Raising a lower bound a few Pauli strings at a time: the π electrons of nitrosamine with its N2–O bond stretched to 1.40 Å

Nitrosamine (H₂N₂O, SMILES NN=O, with its heavy atoms numbered from the left), with its N2–O bond stretched from 1.22 to 1.40 Å. Bond lengths in Å: N1–N2 1.31. We keep 4 electrons in 3 atom-centred combinations of RHF/6-31G orbitals, and freeze the other 20. They are 1 = p(N1), 2 = p(N2), 3 = p(O).

Let a_p and b_p remove an up and a down electron from orbital p, and E_pq = a_p†a_q + b_p†b_q. Then H = Σ h_pq E_pq + ½ Σ (pq|rs) (E_pq E_rs − δ_qr E_ps) is defined by these rounded integrals, with h_pq = h_qp and (pq|rs) = (qp|rs) = (rs|pq). Any others are set to zero. That can drop small repulsion integrals. With that and the rounding, this H is only a model of the active space. Energies are in millihartree.
h11 = −1590, h22 = −1517, h33 = −1573, h12 = −125, h13 = −4, h23 = −94
(11|11) = 693, (11|22) = 348, (11|33) = 218, (22|22) = 747, (22|33) = 340, (33|33) = 780
(12|12) = 4, (23|23) = 3
(11|12) = −9, (11|13) = 6, (11|23) = −4, (22|12) = −12, (22|13) = 3, (22|23) = −14, (33|12) = −4, (33|13) = 5, (33|23) = −12

Number the spin orbitals so that c_p = a_p and c_(p+3) = b_p. The Jordan–Wigner transformation gives each a qubit, with c_j = Z_1⋯Z_(j−1)(X_j + iY_j)/2, so that its occupation is (1 − Z_j)/2. Then H is the average of this sum and its image under the exchange of up and down, j ↔ j + 3:
−3222.5 + 679.5 Z1 + 459 Z2 + 626.5 Z3 − 139.5 Y1Y2 − 139.5 X1X2 − 111 Y2Y3 − 111 X2X3 + 172 Z1Z2 + 109 Z1Z3 + 173.25 Z1Z4 + 174 Z1Z5 + 109 Z1Z6 − 1.5 Y1Y3 − 1.5 X1X3 + 168.5 Z2Z3 + 186.75 Z2Z5 + 170 Z2Z6 + 195 Z3Z6 + 4.5 Y1Z2Y3 + 4.5 X1Z2X3 + 2 Z1Y2Y3 + 2 Z1X2X3 + 4.5 Y1Y2Z4 + 4.5 X1X2Z4 + 2 Z1Y5Y6 + 2 Z1X5X6 + 2 Y1Y2Z3 + 6 Y1Y2Z5 + 2 Y1Y2Z6 + 2 X1X2Z3 + 6 X1X2Z5 + 2 X1X2Z6 + 7 Y2Y3Z5 + 7 X2X3Z5 + 6 Y2Y3Z6 + 6 X2X3Z6 − 3 Y1Z2Y3Z4 − 3 X1Z2X3Z4 + Y1Y2Y4Y5 + 2 Y1Y2X4X5 − 1.5 Y1Z2Y3Z5 − 2.5 Y1Z2Y3Z6 + X1X2X4X5 − 1.5 X1Z2X3Z5 − 2.5 X1Z2X3Z6 + 0.75 Y2Y3Y5Y6 + 1.5 Y2Y3X5X6 + 0.75 X2X3X5X6

E₀ is the lowest energy of this finite-basis H for N↑ = 2 up and N↓ = 2 down electrons. ⟨H⟩ is linear in the moments, the expectation values of Pauli strings. As H is real, we can take the state to be real. Then strings with an odd number of Y's have moment zero, and so do those that change N↑ by an odd number. We also average the state over the exchange, so that images have the same moment. Minimizing ⟨H⟩ over all values of the moments that meet a chosen set of necessary conditions is a semidefinite program, and gives a lower bound (the moment or sum-of-squares hierarchy, or bootstrap).

The conditions that we impose are:
- Box bounds: every moment is within ±1.
- The square O†O has ⟨O†O⟩ ≥ 0 for every real combination O of the operators in a chosen basis, so that their moment matrix ⟨A†B⟩ is positive semidefinite. The basis can hold 1 and any string that is quadratic in the fermions: a single Z, or X or Y on each of two qubits with Z's between them, times i if it has one Y. The matrix has two blocks: mixed, for those that change N↑ by one, and same-spin, for the others. A moment enters the program when it first appears in H or in a condition, so a larger basis can bring new unknowns. So we test a candidate on the known part of its matrix, leaving out the operators whose products with it are new moments.
- Sum rules: ⟨(2N↑ − 4)P⟩ = ⟨(2N↓ − 4)P⟩ = 0 for every operator P that the basis can hold, where 2N↑ = 3 − Z1 − Z2 − Z3 and 2N↓ = 3 − Z4 − Z5 − Z6.

This H is small enough to diagonalize, so we do that first. To make a trial state, we take the main kets of the exact lowest state, and optimize and round their amplitudes. This trial state, which we don't normalize, gives an upper bound. Its kets give the qubits in order, with Z = 1 on 0 and Z = −1 on 1.
ψ = 50|101101⟩ + 42|101110⟩ + 42|110101⟩ + 33|011101⟩ + 33|101011⟩ + 21|011110⟩ + 21|110011⟩ + 10|110110⟩ + 9|011011⟩
Its energy is U ≈ −4356.133. By the gap we mean U minus the lower bound, and by a gain or loss a rise or fall of the lower bound. We also use E₀ to judge our progress and decide when to stop.

We start with these operators in the basis:
Block same-spin: 1
The bound is then −4979.

At each step we look for single operators or small groups that would rule out the current minimizer, and shortlist them, mainly by cheap estimates that use ψ. We try each candidate by solving again, and keep the one that raises the bound most per operator. Those that we show or work through are picked afterwards: the winner, and a sample that favours large gains and violations. Choices are made before rounding, and ties or very near ties are broken arbitrarily. Gains, losses and computed bounds follow from the rounded gaps, so a very small gain or loss shows as zero. Moments, matrix entries, weights and other diagnostics are each rounded from unrounded values, so they can disagree in the last digits, or show as zero when small. Numbers are computed in floating point unless they are called proved. Proved bounds are rounded outwards, and the windows between them come from the printed numbers. By the minimizer we mean the optimal moments, taken near their analytic centre if they aren't unique.

The dual solution is a certificate: it writes ⟨H⟩ as the bound plus nonnegative terms, such as weighted squares. A term's slack is its value in ψ, so the slacks add up to the gap and show where the bound, or ψ, falls short. In a tight certificate, an operator's square can therefore have a large weight only if the operator nearly annihilates ψ. A certificate's split into squares isn't unique, so squares that we quote in different places can come from different splits.

Step 1. The gap is 623. We try 23 candidates, and show 8.
(a) The minimizer has ⟨Z2⟩ = 1 (0.16 in ψ), ⟨Z2Z5⟩ = −1 (−0.23 in ψ) and ⟨Y1Y2⟩ = 1. For O = Z2 + 0.9 Z5 + 0.5 iY1X2 − 0.9,
⟨O†O⟩ = 2.87 + 1.8⟨Z2Z5⟩ − ⟨Y1Y2⟩ − 3.42⟨Z2⟩ = 2.87 − 1.80 − 1.00 − 3.42 = −3.35, against 1.3 in ψ.
Adding iY1X2, Z2 and Z5 would constrain ⟨Z2Z5⟩, ⟨Y1Y2⟩ and ⟨Z2⟩, whose box-bound terms have slack 149 + 28 + 8 = 185. They gain 191, though none of them helps alone.
(b) The minimizer has ⟨Z1X5X6⟩ = 1 (−0.39 in ψ; coefficient 2 in ⟨H⟩, counting every term with this moment), ⟨Z1⟩ = −1 and ⟨X2X3⟩ = 1. For O = iY1Z2Z3Z4Z5X6 + iX1Z2Z3Z4Y5 − X1Z2Z3Z4Z5X6,
⟨O†O⟩ = 3 − 2⟨Z1X5X6⟩ + 2⟨Z1⟩ − 2⟨X2X3⟩ = 3.00 − 2.00 − 2.00 − 2.00 = −3.00, against 1.1 in ψ.
Adding iY1Z2Z3Z4Z5X6, iX1Z2Z3Z4Y5 and X1Z2Z3Z4Z5X6 would constrain ⟨X2X3⟩, ⟨Z1⟩ and ⟨Z1X5X6⟩, whose box-bound terms have slack 18 + 14 + 2 = 34. They gain 8. The new minimizer satisfies this square mainly by moving ⟨Z1X5X6⟩ from 1 to −1.
Gains from other candidates: Y1Y2, Z2 and Z6 → 58; Z2, iX2Y3 and Z5 → 181; Z2, iY4X5 and Z5 → 191; Z2, Z5 and Y5Y6 → 65; Z2, Z5 and X5X6 → 65; X2X3, Z3 and Z5 → 60.
We keep iY1X2, Z2 and Z5. To see why iY1X2 and Z2 go together, note that iY1X2|011101⟩ = −Z2|101101⟩. These kets have amplitudes 33 and 50 in ψ, so they cancel in iY1X2 + 0.66 Z2. Its square averages to 0.63 in ψ, against 1.0 for iY1X2 alone. The new certificate has iY1X2 in the square of Z2 + 0.84 iY1X2 + 0.54 Z5 − 0.12, with weight 173.

Step 2. The gap is 432. We try 29 candidates, and show 9.
(a) The minimizer has ⟨X2X3⟩ = 1 (0.69 in ψ; coefficient −111 in ⟨H⟩) and ⟨Y1Y2⟩ = 0.84 (0.61 in ψ; coefficient −139.5 in ⟨H⟩). For O = Z2 − 0.8 iY2X3 + 0.6 iY1X2,
⟨O†O⟩ = 2 − 1.6⟨X2X3⟩ − 1.2⟨Y1Y2⟩ = 2.00 − 1.60 − 1.01 = −0.61, against 0.16 in ψ.
Adding iY2X3 would constrain ⟨X2X3⟩, whose box-bound term has slack 18. It gains 164.
(b) The minimizer has ⟨Z1X5X6⟩ = 1 (−0.39 in ψ; coefficient 2 in ⟨H⟩) and ⟨Z1⟩ = −1. For O = Y1Z2Z3Z4Y5 + iY1Z2Z3Z4Z5X6 + iX1Z2Z3Z4Y5,
⟨O†O⟩ = 3 − 2⟨X2X3⟩ + 2⟨Z1⟩ − 2⟨Z1X5X6⟩ = 3.00 − 2.00 − 2.00 − 2.00 = −3.00, against 1.1 in ψ.
Adding Y1Z2Z3Z4Y5, iY1Z2Z3Z4Z5X6 and iX1Z2Z3Z4Y5 would constrain ⟨X2X3⟩, ⟨Z1⟩ and ⟨Z1X5X6⟩, whose box-bound terms have slack 18 + 8 + 2 = 28. They gain 8. The new minimizer satisfies this square mainly by moving ⟨Z1X5X6⟩ from 1 to −1.
Gains from other candidates: iX1Z2Y3 → 137; Y2Y3 → 24; Y2Y3 and Y5Y6 → 25; X2X3 → 7; iY4X5 and iX4Z5Y6 → 137; iY4Z5X6 and iX4Y5 → 137; iY5X6 → 23.
We keep iY2X3. The new certificate has iY2X3 in the square of Z2 + 0.69 iY1X2 − 0.57 iY2X3 + 0.44 Z5 + …, with weight 210.

Step 3. The gap is 267.7. We try 25 candidates, and show 8.
Terms with most slack, taking at most one from each block: 233(1 − ⟨Z1Z6⟩) has 153.
(a) The minimizer has ⟨Y2Y3Z5⟩ = −1 (0.21 in ψ; coefficient 7 in ⟨H⟩) and ⟨Y1Z2Y3⟩ = −1 (−0.39 in ψ; coefficient 4.5 in ⟨H⟩). For O = Y2Y3 + 0.7 iY1X2 + 0.7 Z5,
⟨O†O⟩ = 1.98 + 1.4⟨Y1Z2Y3⟩ + 1.4⟨Y2Y3Z5⟩ = 1.98 − 1.40 − 1.40 = −0.82, against 1.7 in ψ.
Adding Y2Y3 would constrain ⟨Y1Z2Y3⟩ and ⟨Y2Y3Z5⟩, whose box-bound terms have slack 2 + 1 = 3. It gains 16.0.
(b) The minimizer has ⟨X1X2Z5⟩ = −1 (0.10 in ψ; coefficient 6 in ⟨H⟩), ⟨X1Z2X3⟩ = −1 (−0.39 in ψ; coefficient 4.5 in ⟨H⟩) and ⟨Z1⟩ = −1 (−0.65 in ψ). For O = X1X2 − 0.6 iY1X2 − 0.6 iY2X3 + 0.6 Z5,
⟨O†O⟩ = 2.08 + 1.2⟨Z1⟩ + 1.2⟨X1Z2X3⟩ + 1.2⟨X1X2Z5⟩ = 2.08 − 1.20 − 1.20 − 1.20 = −1.52, against 1.0 in ψ.
Adding X1X2 would constrain ⟨Z1⟩, ⟨X1Z2X3⟩ and ⟨X1X2Z5⟩, whose box-bound terms have slack 8 + 2 + 2 = 12. It gains 30.9.
Gains from other candidates: Z1 and Z6 → 150.5; Z3 → 17.3; Z3 and Z4 → 150.5; Z4 → 8.8; Y4Z5Y6 and X4Z5X6 → 10.6; iY1Z2Z3Z4Z5X6, iX1Z2Z3Z4Y5 and X1Z2Z3Z4Z5X6 → 6.1.
We keep Z1 and Z6.

Step 4. The gap is 117.2. We try 25 candidates, and show 7.
Terms with most slack: the square of Z1 − 0.74 Z6 + 0.5 Z2 − 0.33 iY1X2 + … with weight 177 has 56.
(a) The minimizer has ⟨X1X3⟩ = 1 (0.39 in ψ; coefficient −1.5 in ⟨H⟩) and ⟨Y1Y2⟩ = 0.65. For O = iX1Y2 − 0.8 iY2X3 + 0.5 Z1,
⟨O†O⟩ = 1.89 − 1.6⟨X1X3⟩ − ⟨Y1Y2⟩ = 1.89 − 1.60 − 0.65 = −0.36, against 0.66 in ψ.
Adding iX1Y2 gains 33.6.
(b) The minimizer has ⟨Z1X5X6⟩ = 1 (−0.39 in ψ; coefficient 2 in ⟨H⟩), ⟨Z1⟩ = −0.60 and ⟨X2X3⟩ = 0.62. For O = iY1Z2Z3Z4Z5X6 + iX1Z2Z3Z4Y5 + 0.8 Y1Z2Z3Z4Y5,
⟨O†O⟩ = 2.64 − 2⟨Z1X5X6⟩ − 1.6⟨X2X3⟩ + 1.6⟨Z1⟩ = 2.64 − 2.00 − 0.99 − 0.96 = −1.31, against 1.3 in ψ.
Adding Y1Z2Z3Z4Y5, iY1Z2Z3Z4Z5X6 and iX1Z2Z3Z4Y5 gains 3.0.
Gains from other candidates: iY1Z2X3 and Z3 → 16.6; X1X2 → 13.6; X1Z2X3 → 9.9; Y2Y3 → 15.4; X4Z5X6 → 6.4.
We keep iX1Y2.

In tables, O combines the new operators, and perhaps some already in the basis, so that its square has a negative average at the minimizer.

Step 5. The gap is 83.6. We try 23 candidates, and show 10.
Terms with most slack: the square of Z1 + 0.78 Z2 − 0.67 Z6 − 0.55 iY2X3 + … with weight 177 has 35.
The off-diagonal moments that lower the minimizer's energy most, relative to ψ, are ⟨Y2Y3Z5⟩ = −1 (0.21 in ψ; coefficient 7 in ⟨H⟩), ⟨X2X3Z5⟩ = −1 (0.21 in ψ; coefficient 7 in ⟨H⟩), ⟨Y1Y2Z5⟩ = −1 (0.10 in ψ; coefficient 6 in ⟨H⟩) and ⟨X1X2Z5⟩ = −1 (0.10 in ψ; coefficient 6 in ⟨H⟩).
add | O | ⟨O†O⟩ | in ψ | gain
iY1Z2X3 | Z2 + 0.8 Z1 − 0.6 iY2X3 − 0.6 Z6 + 0.3 iY1Z2X3 − 0.2 iX1Y2 | −0.019 | 0.17 | 5.4
X1X2, Y4Y5, X4X5 | X1X2 + 0.9 Y4Y5 + 0.9 X4X5 + 0.8 Z2 − 0.8 | −4.5 | 3.3 | 14.0
X2X3 | X2X3 + Z5 + 0.8 Z6 | −1.3 | 1.2 | 5.6
iX2Y3 | Z2 + 0.8 Z1 − 0.6 Z6 − 0.4 iY2X3 + 0.4 iX2Y3 | −0.073 | 0.15 | 7.7
Y4Z5Y6 | Y4Z5Y6 − 0.7 Z1 + 0.7 Z2 + 0.6 iY1X2 | −0.93 | 1.1 | 1.3
Y4Z5Y6, X5X6 | Y4Z5Y6 + X5X6 − 0.8 Z1 + 0.8 Z2 | −3.6 | 2.8 | 7.2
X4Z5X6, Y5Y6 | X4Z5X6 + Y5Y6 − 0.8 Z1 + 0.8 Z2 | −3.6 | 2.8 | 7.2
Y5Y6 | Z1 − Y5Y6 + 0.8 | −1.3 | 1.3 | 6.0
X5X6 | Z1 − X5X6 + 0.8 | −1.3 | 1.3 | 6.0
iY1Z2Z3Z4X5, Y1Z2Z3Z4Z5Y6, iX1Z2Z3Z4Z5Y6 | iY1Z2Z3Z4X5 + iX1Z2Z3Z4Z5Y6 + 0.8 Y1Z2Z3Z4Z5Y6 | −1.3 | 1.3 | 3.0
We keep iX2Y3. The new certificate has iX2Y3 in the square of Z2 + 0.92 Z1 − 0.57 Z6 + 0.38 iX2Y3 + …, with weight 158.

Step 6. The gap is 75.9. We try 23 candidates, and show 11.
(a) The minimizer has ⟨X2X3Z5⟩ = −1 (0.21 in ψ; coefficient 7 in ⟨H⟩), ⟨Z2Z3⟩ = −0.62 and ⟨X2X3Z6⟩ = −0.58. For O = X2X3 + Z5 + 0.8 Z6,
⟨O†O⟩ = 2.64 + 2⟨X2X3Z5⟩ + 1.6⟨X2X3Z6⟩ + 1.6⟨Z2Z3⟩ = 2.64 − 2.00 − 0.93 − 0.99 = −1.28, against 1.2 in ψ.
Adding X2X3 would constrain ⟨X2X3Z5⟩, whose box-bound term has slack 1. It gains 6.6.
(b) The minimizer has ⟨Y2Y3X5X6⟩ = −1 (0.49 in ψ; coefficient 1.5 in ⟨H⟩), ⟨Y2Y3Z5⟩ = −1 (0.21 in ψ; coefficient 7 in ⟨H⟩) and ⟨Z2Z5⟩ = −0.52. For O = Y2Y3 + X5X6 + 0.8 Z2 + 0.8 Z5,
⟨O†O⟩ = 3.28 + 2⟨Y2Y3X5X6⟩ + 1.6⟨Y2Y3Z5⟩ + 1.6⟨X2X3Z5⟩ + 1.28⟨Z2Z5⟩ = 3.28 − 2.00 − 1.60 − 1.60 − 0.67 = −2.59, against 4.6 in ψ.
Adding Y2Y3 and X5X6 would constrain ⟨Z1X5X6⟩, ⟨Y2Y3X5X6⟩, ⟨Y2Y3Z5⟩ and ⟨X2X3Z5⟩, whose box-bound terms have slack 6 + 2 + 1 + 1 = 10. They gain 14.2, and separately they gain 6.6 and 6.2.
Gains from other candidates: Y1Y2 and X4X5 → 11.2; Y1Z2Y3 → 1.0; X1X2, Y4Y5 and iX5Y6 → 11.2; Y2Y3 → 6.6; X2X3 and Y5Y6 → 14.2; X4X5 → 4.5; Y5Y6 → 6.2; X5X6 → 6.2; iY1Z2Z3Z4X5, Y1Z2Z3Z4Z5Y6 and X1Z2Z3Z4X5 → 2.9.
We keep Y2Y3 and X5X6. The new certificate has Y2Y3 in the square of Z1 − 0.53 Z5 − 0.24 Y2Y3 + 0.71 + …, with weight 20, and its cross terms with Y2Y3 supply 5.0 of the coefficient 7 of ⟨Y2Y3Z5⟩ in ⟨H⟩.

Step 7. The gap is 61.7. We try 23 candidates, and show 6.
Off the diagonal, the energy is lowered most by ⟨Y1Y2Z5⟩ = −1 (0.10 in ψ; coefficient 6 in ⟨H⟩), ⟨X1X2Z5⟩ = −1 (0.10 in ψ; coefficient 6 in ⟨H⟩) and ⟨Y1Y2X4X5⟩ = −1 (0.33 in ψ; coefficient 2 in ⟨H⟩).
add | O | ⟨O†O⟩ | in ψ | gain
Y1Y2 | Y1Y2 − Z6 − 0.8 | −1.1 | 1.3 | 4.5
Y1Y2, X4X5 | Y1Y2 + X4X5 + 0.8 Z2 + 0.8 Z5 | −2.6 | 4.0 | 11.0
X1X2 | X1X2 − Z6 − 0.8 | −1.1 | 1.3 | 4.5
X1X2, Y4Y5 | X1X2 + Y4Y5 + 0.8 Z2 + 0.8 Z5 | −2.6 | 4.0 | 11.1
Y5Y6 | Y2Y3 + Y5Y6 − 0.8 | −1.2 | 1.4 | 2.5
X1Z2Z3X4, iX1Z2Z3Z4Y5, iY2Z3X4 | iX1Z2Z3Z4Y5 + iY2Z3X4 − 0.8 X1Z2Z3X4 | −1.2 | 1.4 | 1.4
We keep X1X2 and Y4Y5. The new certificate has X1X2 in the square of Z2 + 0.76 Z1 + 0.62 X1X2 + 0.33 Y4Y5 + …, with weight 4.9, and its cross terms with X1X2 supply all of the coefficient 2 of ⟨Y1Y2X4X5⟩ in ⟨H⟩.

If a square averages to −v at the minimizer, forcing it up to zero should raise the bound by about kv²/2, where k is its stiffness. A new operator often gains more than that, since it allows other squares too. One extra solve gives the stiffness of every square: 1/k = gᵀ(∇²Φ)⁻¹g, where g is the gradient of that average with respect to the independent moments, and Φ = −μ Σ log det is the interior-point solver's barrier, summed over the blocks and scalar inequalities, at the central path's point with μ = gap/200. These estimates can be a poor guide, so we leave them out at steps where box bounds account for much of the gap.

Step 8. The gap is 50.6. We try 22 candidates, and show 9.
Terms with most slack: the square of Z1 + 0.81 Z2 − 0.63 Z6 − 0.33 iY2X3 + … with weight 180 has 28.
add | lowest eigenvector of the enlarged matrix | eigenvalue −v | eigenvector's square in ψ | k | kv²/2 | gain
Y1Y2 | 0.6 Y1Y2 + 0.6 Y4Y5 + 0.3 iX1Y2 − 0.3 + … | −0.67 | 0.27 | 8.5 | 1.9 | 2.8
Y1Z2Y3, X1Z2X3, Z4 | 0.5 X1Z2X3 + 0.5 Y1Z2Y3 + 0.4 Z5 − 0.4 Z4 + … | −1.0 | 0.35 | 4.0 | 2.0 | 2.3
Y1Z2Y3, X1Z2X3, iY4X5 | 0.7 Z5 + 0.5 Y1Z2Y3 + 0.5 X1Z2X3 + 0.2 iY4X5 + … | −0.69 | 0.27 | 6.7 | 1.6 | 2.4
Y1Z2Y3, X1Z2X3, iY5X6 | 0.7 Z5 + 0.5 Y1Z2Y3 + 0.5 X1Z2X3 − 0.2 iY5X6 + … | −0.68 | 0.30 | 5.3 | 1.2 | 2.5
Y1Z2Y3, X1Z2X3, iX5Y6 | 0.7 Z5 + 0.5 Y1Z2Y3 + 0.5 X1Z2X3 + 0.2 iX5Y6 + … | −0.68 | 0.30 | 5.3 | 1.2 | 2.8
X2X3 | 0.7 X2X3 + 0.6 X5X6 − 0.2 iX2Y3 − 0.3 + … | −0.63 | 0.34 | 5.1 | 1.0 | 2.1
Y4Z5Y6, X4Z5X6 | 0.5 Z2 + 0.5 Y4Z5Y6 + 0.5 X4Z5X6 − 0.4 Z1 + … | −1.1 | 0.18 | 4.0 | 2.4 | 2.1
X4X5 | 0.6 X1X2 + 0.6 X4X5 − 0.2 iY1X2 − 0.3 + … | −0.68 | 0.24 | 8.8 | 2.0 | 3.1
iX1Z2Z3Y4, X1Z2Z3Z4X5, Y2Z3Y4 | 0.6 X1Z2Z3Z4X5 − 0.6 Y2Z3Y4 − 0.5 iX1Z2Z3Y4 | −0.46 | 0.52 | 8.9 | 0.9 | 0.6
We keep X4X5.

Step 9. The gap is 47.5. We try 23 candidates, and show 4.
Gains from some candidates: Y1Y2 → 1.6; X2X3 → 2.2; Y5Y6 → 2.0; iY1Z2Z3X4, Y1Z2Z3Z4Y5 and iX2Z3Z4Y5 → 0.6.
A larger group can help where its members can't. So when progress is slow, we may also add many of a block's operators at once, and repeatedly drop those that the certificate needs least. Of the groups along the way that are small enough for one step (never over 14) and keep over 15% of the gain that the pruning starts with, we take the one that gains most per operator. Blocks that lack fewer than four operators are left out. A dash means that the operators added gain too little to be worth pruning, or that pruning left no such group.
block | missing operators | gain from all | group left by pruning | its gain | per operator
same-spin | 17 | 11.5 | X1Z2X3, Z3, X4Z5X6, iX4Z5Y6, iX5Y6 | 5.2 | 1.0
mixed | 36 | 47.5 | iY3Z4Z5X6, Y3Z4Z5Y6, X3Z4Z5X6, iX3Z4Z5Y6 | 14.8 | 3.7
We keep iY3Z4Z5X6, Y3Z4Z5Y6, X3Z4Z5X6 and iX3Z4Z5Y6.

Step 10. The gap is 32.7. We try 31 candidates, and show 6.
add | eigenvector | −v | in ψ | k | kv²/2 | gain
X4Z5X6 | 0.6 X4Z5X6 + 0.5 Z2 − 0.4 Z1 + 0.2 iY1X2 + … | −0.65 | 0.17 | 6.8 | 1.4 | 1.1
Y5Y6 | 0.6 Y2Y3 + 0.6 Y5Y6 + 0.2 Z1 − 0.3 + … | −0.88 | 0.26 | 7.4 | 2.9 | 1.5
iY2Z3Z4Z5X6 | 0.6 X3Z4Z5X6 − 0.5 iY3Z4Z5X6 − 0.4 Y3Z4Z5Y6 − 0.3 iY2Z3Z4Z5X6 + … | −0.056 | 0.027 | 3600 | 5.6 | 5.5
Y2Z3Z4Z5Y6 | 0.6 iX3Z4Z5Y6 + 0.5 Y3Z4Z5Y6 + 0.4 iY3Z4Z5X6 + 0.3 Y2Z3Z4Z5Y6 + … | −0.056 | 0.027 | 3600 | 5.6 | 5.5
iX2Z3Z4Z5Y6 | 0.6 Y3Z4Z5Y6 + 0.5 iX3Z4Z5Y6 − 0.4 X3Z4Z5X6 + 0.2 iX2Z3Z4Z5Y6 + … | −0.029 | 0.023 | 11000 | 4.6 | 3.5
iY3Z4X5 | 0.6 Y3Z4Z5Y6 + 0.5 iY3Z4Z5X6 − 0.4 X3Z4Z5X6 + 0.3 iY3Z4X5 + … | −0.056 | 0.027 | 3600 | 5.6 | 5.5
We keep iY2Z3Z4Z5X6. The new certificate has iY2Z3Z4Z5X6 in the square of X3Z4Z5X6 − 0.83 iY3Z4Z5X6 − 0.72 Y3Z4Z5Y6 − 0.41 iY2Z3Z4Z5X6 + …, with weight 54, and its cross terms with iY2Z3Z4Z5X6 supply −44 of the coefficient −111 of ⟨Y2Y3⟩ in ⟨H⟩.

Step 11. The gap is 27.15. We try 37 candidates, and show 9.
add | eigenvector | −v | in ψ | k | kv²/2 | gain
Y1Y2 | 0.7 Y1Y2 + 0.6 Y4Y5 + 0.3 iX1Y2 − 0.3 + … | −0.67 | 0.27 | 13 | 2.9 | 2.04
iY1Z2X3 | 0.6 iY1X2 − 0.5 Z1 − 0.4 X1X2 − 0.2 iY1Z2X3 + … | −0.011 | 0.036 | 9100 | 0.55 | 1.57
iX1Z2Y3 | 0.5 X1X2 + 0.5 Z1 − 0.4 iY1X2 − 0.3 iX1Z2Y3 + … | −0.014 | 0.045 | 3900 | 0.38 | 1.57
X2X3 | 0.7 X2X3 + 0.6 X5X6 − 0.2 Y2Y3 − 0.3 + … | −0.84 | 0.28 | 7.9 | 2.8 | 1.43
iX4Z5Y6 | 0.4 Y2Y3 + 0.4 Z6 + 0.4 Y4Y5 + 0.4 iX4Z5Y6 + … | −0.0091 | 0.069 | 130 | 0.01 | 0.01
Y5Y6 | 0.6 Y2Y3 + 0.6 Y5Y6 − 0.2 X5X6 − 0.3 + … | −0.85 | 0.27 | 8.3 | 3.0 | 1.42
iX2Z3Z4Y5, X2Z3Z4Z5X6, Y3Z4Y5 | 0.5 X2Z3Z4Z5X6 − 0.5 Y3Z4Y5 − 0.5 iX2Z3Z4Y5 − 0.5 iY3Z4Z5X6 + … | −1.4 | 0.10 | 5.0 | 4.9 | 5.00
X2Z3Z4Z5X6 | 0.6 X3Z4Z5X6 − 0.6 iY3Z4Z5X6 − 0.3 iX3Z4Z5Y6 + 0.2 X2Z3Z4Z5X6 + … | −0.028 | 0.0022 | 5200 | 2.0 | 3.59
Y3Z4Y5 | 0.6 iY3Z4Z5X6 − 0.5 X3Z4Z5X6 + 0.5 Y3Z4Z5Y6 + 0.2 Y3Z4Y5 + … | −0.0086 | 0.016 | 5600 | 0.21 | 0.72
We keep X2Z3Z4Z5X6. The new certificate has X2Z3Z4Z5X6 in the square of X3Z4Z5X6 − 0.99 iY3Z4Z5X6 − 0.57 iX3Z4Z5Y6 + 0.31 X2Z3Z4Z5X6 + …, with weight 68, and its cross terms with X2Z3Z4Z5X6 supply −42 of the coefficient −111 of ⟨X2X3⟩ in ⟨H⟩.

Step 12. The gap is 23.56. We try 33 candidates, and show 9.
Terms with most slack: the square of Z1 − 0.7 Z5 − 0.67 iY1X2 − 0.59 Z6 + … with weight 88 has 14.
(a) The minimizer has ⟨X2X3X5X6⟩ = −1 (0.49 in ψ; coefficient 0.75 in ⟨H⟩) and ⟨X2X3⟩ = 0.69. For O = iX2Z3Z4Y5 − X2Z3Z4Z5X6 + Y3Z4Y5 + iY3Z4Z5X6,
⟨O†O⟩ = 4 − 8⟨X2X3⟩ + 4⟨X2X3X5X6⟩ = 4.00 − 5.52 − 4.00 = −5.52, against 0.41 in ψ.
Adding iX2Z3Z4Y5 and Y3Z4Y5 would bring in the new moment ⟨X2Y3X5Y6⟩, and give the enlarged matrix the lowest eigenvalue −1.4, whose eigenvector's square has stiffness 5.6, which suggests a gain of 5.5. They gain 1.41, and separately they gain 0.94 and 0.99.
(b) The minimizer has ⟨Y1Y2Y4Y5⟩ = −1 (0.33 in ψ; coefficient 1 in ⟨H⟩) and ⟨Y1Y2⟩ = 0.57. For O = Y1Y2 + Y4Y5 − 0.8,
⟨O†O⟩ = 2.64 + 2⟨Y1Y2Y4Y5⟩ − 3.2⟨Y1Y2⟩ = 2.64 − 2.00 − 1.82 = −1.18, against 1.4 in ψ.
Adding Y1Y2 would bring in the new moment ⟨Y1Y2X5X6⟩, and give eigenvalue −0.67 and stiffness 15, so we expect 3.4. It gains 2.96.
Gains from other candidates: X2X3 → 2.31; Y4Z5Y6 and X4Z5X6 → 2.27; Y5Y6 → 3.37; Y2Z3Y4 → 0.31; iY2Z3Z4X5 → 0.31; iY2Z3Z4X5, Y2Z3Z4Z5Y6 and X3Z4X5 → 1.14; iX2Z3Y4 → 0.32.
We keep Y5Y6.

Step 13. The gap is 20.19. We try 30 candidates, and show 7.
Off the diagonal, the energy is lowered most by ⟨Y1Z2Y3Z4⟩ = 1 (0.30 in ψ; coefficient −3 in ⟨H⟩), ⟨X1Z2X3Z4⟩ = 1 (0.30 in ψ; coefficient −3 in ⟨H⟩), ⟨Y1Y2Y4Y5⟩ = −1 (0.33 in ψ; coefficient 1 in ⟨H⟩) and ⟨X2X3X5X6⟩ = −1 (0.49 in ψ; coefficient 0.75 in ⟨H⟩).
add | eigenvector | −v | in ψ | k | kv²/2 | gain
Y1Y2 | 0.7 Y1Y2 + 0.6 Y4Y5 + 0.3 iX1Y2 − 0.2 + … | −0.71 | 0.25 | 16 | 4.0 | 2.07
Y1Z2Y3 | 0.7 Y1Z2Y3 + 0.6 Z5 + 0.3 iY1X2 + 0.2 iX2Y3 + … | −0.41 | 0.19 | 22 | 1.8 | 1.11
Y1Z2Y3, X1Z2X3, Z4 | 0.5 Y1Z2Y3 + 0.5 X1Z2X3 + 0.4 Z5 − 0.4 Z4 + … | −1.0 | 0.33 | 7.8 | 3.9 | 2.29
X2X3 | 0.7 X2X3 + 0.6 X5X6 − 0.2 Y5Y6 − 0.2 + … | −0.88 | 0.24 | 10 | 3.9 | 1.92
Y4Z5Y6, X4Z5X6 | 0.5 Z2 + 0.5 Y4Z5Y6 + 0.5 X4Z5X6 − 0.4 Z1 + … | −1.1 | 0.15 | 7.8 | 4.7 | 2.23
iX2Z3Y4 | 0.7 iY2Z3Z4Z5X6 − 0.6 iX2Z3Y4 − 0.4 X3Z4Z5X6 − 0.2 X2Z3Z4Z5X6 + … | −0.24 | 0.41 | 14 | 0.40 | 0.31
iX2Z3Z4Y5, Y3Z4Y5 | 0.5 X2Z3Z4Z5X6 − 0.5 Y3Z4Y5 − 0.5 iX2Z3Z4Y5 − 0.5 iY3Z4Z5X6 + … | −1.4 | 0.10 | 6.4 | 6.3 | 1.05
We keep Y1Y2.

Steps 14 to 21, showing only what we keep:
step | gap | add | O | ⟨O†O⟩ | in ψ | gain
14 | 18.12 | iY1Z2X3 | (no short one found with round coefficients and a sizeable violation) | – | – | 1.32
15 | 16.80 | X1Z2X3 | X1Z2X3 + 0.7 Z5 + 0.5 Y1Y2 − 0.4 iY2X3 | −0.59 | 0.49 | 1.28
16 | 15.52 | X4Z5X6 | (no short one found with round coefficients and a sizeable violation) | – | – | 1.32
17 | 14.20 | Y1Z2Y3 | Y1Z2Y3 + 0.8 Z5 + 0.5 iY1X2 + 0.4 iY1Z2X3 | −0.64 | 0.61 | 1.20
18 | 13.00 | X2X3 | X2X3 + X5X6 − 0.9 | −1.7 | 1.3 | 1.08
19 | 11.92 | Y2Z3Z4Y5, X2Z3Z4X5, iX3Z4Y5 | (no short one found with round coefficients and a sizeable violation) | – | – | 1.84
20 | 10.08 | iX1Z2Z3Z4Y5, iY3Z4X5, Y3Z4Y5 | (no short one found with round coefficients and a sizeable violation) | – | – | 1.73
21 | 8.35 | iY5X6 | (no short one found with round coefficients and a sizeable violation) | – | – | 0.48

With 33 operators added, the bound is −4364.00 and the gap is 7.87. We stop here to keep the program small.

Gains from completing one block: same-spin → 0.33; mixed → 7.84.
Putting every allowed operator into the basis would leave a gap of 0.033.

To see which of the first 18 choices still matter, we take each out of the final basis in turn:
operators | gain when added | loss if removed now
iY1X2, Z2, Z5 | 191 | 80.2
iY2X3 | 164 | 0.66
Z1, Z6 | 150.5 | 125.3
iX1Y2 | 33.6 | 2.03
iX2Y3 | 7.7 | 1.32
Y2Y3, X5X6 | 14.2 | 2.73
X1X2, Y4Y5 | 11.1 | 3.64
X4X5 | 3.1 | 1.59
iY3Z4Z5X6, Y3Z4Z5Y6, X3Z4Z5X6, iX3Z4Z5Y6 | 14.8 | 27.8
iY2Z3Z4Z5X6 | 5.5 | 1.15
X2Z3Z4Z5X6 | 3.59 | 0.96
Y5Y6 | 3.37 | 1.27
Y1Y2 | 2.07 | 1.48
iY1Z2X3 | 1.32 | 1.85
X1Z2X3 | 1.28 | 1.28
X4Z5X6 | 1.32 | 0.70
Y1Z2Y3 | 1.20 | 1.13
X2X3 | 1.08 | 0.86

The sum-of-squares certificate for the conditions that we chose, rounded to rational numbers and verified in exact arithmetic, proves E₀ ≥ −4364.00. These are some of its main squares:
weight | operator | slack
103 | iX1Y2 + 0.76 Z1 + 0.66 Y1Y2 − 0.53 Z5 + … | 3.8
69 | iY3Z4Z5X6 − 0.81 X3Z4Z5X6 + 0.71 Y3Z4Z5Y6 + 0.7 iX3Z4Z5Y6 + … | 0.5
56 | Y2Z3Z4Y5 + 0.79 iX3Z4Y5 + 0.47 Y3Z4Z5Y6 + 0.47 iY3Z4X5 + … | 2.4
11 | Z6 − 0.66 X1Z2X3 − 0.46 Z1 − 0.58 + … | 0.9
9.4 | Z2 − 0.81 iY2X3 − 0.61 iY5X6 + 0.59 Z5 + … | 0.3
0.35 | iY5X6 + 0.86 Y1Z2Y3 + 0.83 iY1Z2X3 − 0.78 Y2Y3 + … | 0.02
Note that iX1Y2|011101⟩ = −Z1|101101⟩. These kets have amplitudes 33 and 50 in ψ, so they cancel in iX1Y2 + 0.66 Z1. Its square averages to 0.63 in ψ, against 1.0 for iX1Y2 alone.
Note that Y2Z3Z4Y5|110101⟩ = −iX3Z4Y5|101101⟩. These kets have amplitudes 42 and 50 in ψ, so they cancel in Y2Z3Z4Y5 + 0.84 iX3Z4Y5. Its square averages to 0.54 in ψ, against 1.0 for Y2Z3Z4Y5 alone.
Note that Z2|110101⟩ = iY2X3|101101⟩. These kets have amplitudes 42 and 50 in ψ, so they cancel in Z2 − 0.84 iY2X3. Its square averages to 0.54 in ψ, against 1.0 for Z2 alone.

With the trial state, we have proved −4364.00 ≤ E₀ ≤ −4356.13, a window of 7.87. Our earlier diagonalization gave E₀ ≈ −4356.17, so the lower bound is off by 7.83 and the upper by 0.04.